A Jastrow factor for the transverse-field Ising model on a hexagon

Each site has a spin ½ with Pauli matrices X, Y, Z, and a string is a product of these. Enclose the lowest eigenvalue E₀ of
  (a) H = Z₁Z₂ + 2Z₁Z₆ + 2Z₂Z₃ + 2Z₃Z₄ + Z₄Z₅ + 2Z₅Z₆ − 4X₁ − 2X₂ − 4X₃ − 4X₄ − 2X₅ − 4X₆
  (b) H = Z₁Z₂ + Z₁Z₆ + Z₂Z₃ + Z₃Z₄ + Z₄Z₅ + Z₅Z₆ − 2X₁ − 2X₂ − 2X₃ − 2X₄ − 2X₅ − 2X₆

Bounds are rounded outwards (lower ones down, upper ones up). Percentages come from the rounded numbers as printed.

(a) Call a bond broken if its ZZ term is positive, and let ψ be the product of a factor x for each broken bond. No off-diagonal element of H is positive, so the least value of Hψ/ψ is a lower bound (Barta). Flipping a spin multiplies ψ by x for each of its bonds that breaks, and by 1/x for each that heals. Divide the size of each ZZ coupling into shares for its first and second site. Then Hψ/ψ is a sum over sites of a field term, the coefficient of X times those factors, and a bond term, the shares of the broken bonds minus those of the others. Each site can be minimized separately. Take
bond | x | shares of its two sites
1–2 | 4/5 | 3/4, 1/4
1–6 | 4/5 | 1, 1
2–3 | 3/4 | 3/4, 5/4
3–4 | 4/5 | 1, 1
4–5 | 4/5 | 3/4, 1/4
5–6 | 3/4 | 3/4, 5/4
Each line names a site's bonds, and gives its field term plus its bond term for every pattern, in binary order with 1 for broken (00, 01, 10, 11 for two bonds):
  site 1 (1–2, 1–6), x = (4/5, 4/5), shares (3/4, 1): −64/25 − 7/4, −4 + 1/4, −4 − 1/4, −25/4 + 7/4; least −9/2
  sites 2 (1–2, 2–3) and 5 (4–5, 5–6), x = (4/5, 3/4), shares (1/4, 3/4): −6/5 − 1, −32/15 + 1/2, −15/8 − 1/2, −10/3 + 1; least −19/8
  site 3 (2–3, 3–4), x = (3/4, 4/5), shares (5/4, 1): −12/5 − 9/4, −15/4 − 1/4, −64/15 + 1/4, −20/3 + 9/4; least −93/20
  site 4 (3–4, 4–5), x = (4/5, 4/5), shares (1, 3/4): −64/25 − 7/4, −4 − 1/4, −4 + 1/4, −25/4 + 7/4; least −9/2
  site 6 (1–6, 5–6), x = (4/5, 3/4), shares (1, 5/4): −12/5 − 9/4, −64/15 + 1/4, −15/4 − 1/4, −20/3 + 9/4; least −93/20
So E₀ ≥ −9/2 − 19/8 − 93/20 − 9/2 − 19/8 − 93/20 = −23.05.

For an upper bound, take these blocks side by side (unnormalized, with Z = 1 on ↑):
  4|↑↑↑⟩ + 7|↑↑↓⟩ + 5|↑↓↑⟩ + 5|↑↓↓⟩ + 5|↓↑↑⟩ + 5|↓↑↓⟩ + 7|↓↓↑⟩ + 4|↓↓↓⟩ on sites 1, 5 and 6, with ⟨X₁⟩ = ⟨X₅⟩ = 22/23, ⟨Z₁⟩ = ⟨Z₅⟩ = 0, ⟨X₆⟩ = 106/115, ⟨Z₁Z₆⟩ = ⟨Z₅Z₆⟩ = −33/115
  4|↑↑↑⟩ + 5|↑↑↓⟩ + 7|↑↓↑⟩ + 5|↑↓↓⟩ + 5|↓↑↑⟩ + 7|↓↑↓⟩ + 5|↓↓↑⟩ + 4|↓↓↓⟩ on sites 2, 3 and 4, with ⟨X₂⟩ = ⟨X₄⟩ = 22/23, ⟨Z₂⟩ = ⟨Z₄⟩ = 0, ⟨X₃⟩ = 106/115, ⟨Z₂Z₃⟩ = ⟨Z₃Z₄⟩ = −33/115
A term's mean is the product of its parts' means in the blocks. This gives ⟨H⟩ = 2·(−33/115) + 2·(−33/115) + 2·(−33/115) + 2·(−33/115) − 4·(22/23) − 2·(22/23) − 4·(106/115) − 4·(22/23) − 2·(22/23) − 4·(106/115) = −2432/115 ≤ −21.1478.

Hence −23.05 ≤ E₀ ≤ −21.1478, a gap of 9.0% of the trial energy's depth below the spectrum's mean (at 0). Numerically (uncertified) E₀ ≈ −21.3613, so the lower bound has 89% of the slack.

(b) Take
bond | x | shares of its two sites
1–2 | 4/5 | 1/2, 1/2
1–6 | 4/5 | 1/2, 1/2
2–3 | 4/5 | 1/2, 1/2
3–4 | 4/5 | 1/2, 1/2
4–5 | 4/5 | 1/2, 1/2
5–6 | 4/5 | 1/2, 1/2
The site terms are
  sites 1 (1–2, 1–6), 2 (1–2, 2–3), 3 (2–3, 3–4), 4 (3–4, 4–5), 5 (4–5, 5–6) and 6 (1–6, 5–6), x = (4/5, 4/5), shares (1/2, 1/2): −32/25 − 1, −2, −2, −25/8 + 1; least −57/25
So E₀ ≥ −57/25 − 57/25 − 57/25 − 57/25 − 57/25 − 57/25 = −13.68.

For an upper bound, take these blocks side by side:
  3|↑↑↑⟩ + 4|↑↑↓⟩ + 5|↑↓↑⟩ + 4|↑↓↓⟩ + 4|↓↑↑⟩ + 5|↓↑↓⟩ + 4|↓↓↑⟩ + 3|↓↓↓⟩ on sites 1, 2 and 3, with ⟨X₁⟩ = ⟨X₃⟩ = 32/33, ⟨Z₁⟩ = ⟨Z₃⟩ = 0, ⟨X₂⟩ = 31/33, ⟨Z₁Z₂⟩ = ⟨Z₂Z₃⟩ = −8/33
  3|↑↑↑⟩ + 4|↑↑↓⟩ + 5|↑↓↑⟩ + 4|↑↓↓⟩ + 4|↓↑↑⟩ + 5|↓↑↓⟩ + 4|↓↓↑⟩ + 3|↓↓↓⟩ on sites 4, 5 and 6, with ⟨X₄⟩ = ⟨X₆⟩ = 32/33, ⟨Z₄⟩ = ⟨Z₆⟩ = 0, ⟨X₅⟩ = 31/33, ⟨Z₄Z₅⟩ = ⟨Z₅Z₆⟩ = −8/33
This gives ⟨H⟩ = −8/33 − 8/33 − 8/33 − 8/33 − 2·(32/33) − 2·(31/33) − 2·(32/33) − 2·(32/33) − 2·(31/33) − 2·(32/33) = −412/33 ≤ −12.4848.

Hence −13.68 ≤ E₀ ≤ −12.4848, a gap of 9.6% of the trial energy's depth below the spectrum's mean (at 0). Numerically E₀ ≈ −12.7694, so the lower bound has 76% of the slack.